Delsarte–Yudin and Cohn–Woo three-point bounds for 70 particles on the sphere S⁵ with the softened repulsion 1/(r² + 0.3)³

N = 70 classical particles lie on the unit sphere in ℝ⁶, and r is the chord between two. The energy E sums 1/(r² + 0.3)³ over all 2415 pairs, and E₀ is its minimum.

Bounds are rounded outwards (lower ones down, upper ones up). The percentages that pairs and triples leave or close come from the printed bounds, and shares of the slack are rounded so that they add up.

With t = x·y = 1 − r²/2, a pair has f(t) = 1/(2.3 − 2t)³. The zonal polynomials of S⁵ are P₁ = t, P₂ = (6t² − 1)/5, P₃ = (8t³ − 3t)/5, P₄ = (80t⁴ − 48t² + 3)/35, P₅ = (24t⁵ − 20t³ + 3t)/7, P₆ = (112t⁶ − 120t⁴ + 30t² − 1)/21, … By the addition theorem, each structure factor S_k = 1 + (1/35) Σ_pairs P_k(t) is a sum of squares. For h = Σ c_k P_k,
E = 2450 c₀ − 35 h(1) + Σ_pairs (f − h) + 35 Σ_(k≥1) c_k S_k,
so E₀ ≥ 2450 c₀ − 35 h(1) if h ≤ f and c₁, c₂, … ≥ 0.

Where should h touch f? The uniform moments are ⟨t^j⟩ = 0, 1/6, 0, 1/16, 0, 1/32, … If S₁ to S_m vanished, a particle's 69 partners would have Σ t^j = 70⟨t^j⟩ − 1 = −1, 32/3, −1, 27/8, −1, 19/16, … up to j = m. Rule m, the Gauss or Radau quadrature for these sums, puts w partners at each root t of a polynomial. As f's derivatives are nonnegative, its Hermite interpolant there is an h ≤ f. Each has c_k ≥ 0, and proves E₀ ≥ 35 Σ w f. The last column is the rule's own 1 + Σ w P_(m+1)(t), which no real configuration can make negative. All entries are calculated from the unrounded t and w.
m | polynomial | t (w) | f(t) | lower bound | S_(m+1)
1 | 69t + 1 | −0.014 (69) | 0.07916 | 191 | −13
2 | (t + 1)(204t − 29) | −1 (9.46), 0.142 (59.54) | 0.01258, 0.1221 | 258 | −13
3 | 189t² + 15t − 29 | −0.433 (32.29), 0.354 (36.71) | 0.03149, 0.2479 | 354.0 | −3.8
4 | (t + 1)(232t² − 28t − 29) | −1 (2.17), −0.298 (37.4), 0.419 (29.43) | 0.01258, 0.04114, 0.3200 | 384.4 | −3.0
5 | 344t³ + 120t² − 99t − 15 | −0.678 (10.59), −0.138 (34.89), 0.467 (23.52) | 0.02045, 0.05855, 0.3925 | 402.20 | 0.47
At m = 6 the rule needs w = −0.71 at t = −1. Rule 5 has S₇ = 3.5, S₈ = 1.6, S₉ = −0.99, S₁₀ = 0.85, S₁₁ = 1.6. Imposing S_k ≥ 0 up to k = 20 gives 403.79.

For an explicit h of degree 5, round the nodes to −0.7, −0.7, −0.15, −0.15, 0.45, 0.45 (doubled where h is tangent). Calculated unrounded and shown to 5 decimals, f's divided differences are
order 0: 0.01974, 0.01974, 0.0569, 0.0569, 0.36443, 0.36443
order 1: 0.03201, 0.06755, 0.1313, 0.51256, 1.56185
order 2: 0.06461, 0.1159, 0.63544, 1.74882
order 3: 0.09325, 0.45177, 1.85563
order 4: 0.31176, 1.22075
order 5: 0.79043
h = 0.01974 + 0.03201(t + 0.7) + 0.06461(t + 0.7)² + 0.09325(t + 0.7)²(t + 0.15) + 0.31176(t + 0.7)²(t + 0.15)² + 0.79043(t + 0.7)²(t + 0.15)²(t − 0.45)
= 0.08018 + 0.18862t + 0.30927t² + 0.75563t³ + 1.29979t⁴ + 0.79043t⁵
= 0.21296 + 0.62019 P₁ + 0.90762 P₂ + 0.88395 P₃ + 0.56866 P₄ + 0.23054 P₅.
Here f − h = (t + 0.7)²(t + 0.15)²(t − 0.45)² f⁽⁶⁾(ξ)/720 ≥ 0, h(1) = 3.4239 and E₀ ≥ 401.9.

Could real particles follow rule 5? Call its shells A, B, C. The polynomials ℓ_a = Σ ℓ_ak P_k that are 1 on shell a and 0 on the others are 0.1653 − 0.532 P₁ + 1.3455 P₂, 0.4593 − 0.646 P₁ − 2.5485 P₂, 0.3754 + 1.178 P₁ + 1.2031 P₂. Sums of their products would be uniform averages, so a pair in shell c, at t, would carry 70 Σ ℓ_ak ℓ_bk P_k(t)/n_k − ℓ_a(1)δ_bc − ℓ_b(1)δ_ac triangles with the other sides a and b, where n_k = 1, 6, 20 counts harmonics. The table uses the unrounded t and ℓ, and takes each triangle on one of its sides.
ab on c | Gram determinant | count
AA on A | −1.005 | −0.053
AB on A | −0.066 | 1.104
AC on A | 0.291 | 8.542
BB on A | 0.476 | 19.471
BC on A | 0.39 | 14.312
CC on A | −0.193 | 0.666
BB on B | 0.938 | 15.539
BC on B | 0.762 | 12.437
CC on B | 0.485 | 6.738
CC on C | 0.549 | 12.226
The count is negative for AA on A. The count is positive, although a negative determinant forbids the triangle, for AB on A and CC on A.

For three distinct particles x, y, z let u = x·y, v = x·z, p = y·z − uv and q = (1 − u²)(1 − v²). The zonal polynomials of the azimuths about x become Q₀ = 1, Q₁ = p, Q₂ = (5p² − q)/4, Q₃ = (7p³ − 3pq)/4, Q₄ = (21p⁴ − 14p²q + q²)/8, Q₅ = (33p⁵ − 30p³q + 5pq²)/8, … Averaged over triples, M_k[i, j] = 68⟨u^i v^j Q_k⟩ + ⟨u^(i+j) (1 − u²)^k⟩ is positive semidefinite, by the same addition theorem, and the Gram determinant requires q ≥ p². A semidefinite program adds this up to total degree D, and interval arithmetic verifies its bound.
D | moments | nearest shells t (w) with w > 0.06, uncertified | lower bound | seconds
10 | 66 | −0.74 (6.2), −0.44 (10.3), −0.09 (30), 0.47 (22.6) | no gain | 0.8
12 | 101 | −0.74 (6.2), −0.44 (10.3), −0.15 (0.6), −0.09 (29.4), 0.47 (22.6) | 403.80 | 2.2
14 | 146 | …, −0.45 (4.7), −0.36 (6.7), −0.08 (28.2), 0.25 (0.3), 0.47 (22.4) | 403.94 | 7.2
16 | 203 | …, −0.42 (8.7), −0.16 (14.4), −0.04 (15.8), 0.19 (0.8), 0.48 (22.1) | 404.27 | 53

The best of 1000 numerical descents has, numerically, 14 kinds of site, with t from −0.972 to 0.576. Its verified energy gives 404.27 ≤ E₀ ≤ 409.00. Random positions average 720.5, so the correlation energy (the amount that the upper bound saves) is 311.5. Pairs alone leave 1.7% of the correlation energy. Triples close 0% of that at D = 10, 0.2% at D = 12, 2.9% at D = 14 and 9.2% at D = 16, leaving 1.5%.

At D = 16 the gain over pairs (uncertified) falls to 91% without q ≥ p², 92% without M₀, 34% without M₁, 22% without M₂, 31% without M₃, 60% without M₄ and 58% without M₅. These tests don't cover the other constraints. S₁ to S₉ are 0, 0.00020, 0, 0.0025, 0, 0.85, 2.9, 1.4, 0.041 in the relaxed optimum (where 0 means under 10⁻⁴) and 2.1×10⁻⁵, 0.00086, 0.0053, 0.021, 0.047, 1.2, 2.4, 1.2, 0.40 in the trial. On the trial, the certificate's slack comes from penalized triangles (29%), M₅ (25%), M₄ (16%), M₂ (10%), M₃ (9%) and smaller terms (11%). No pair's slack can exceed the gap, so interval bounds on it show that a ground state has every r ≥ 0.23.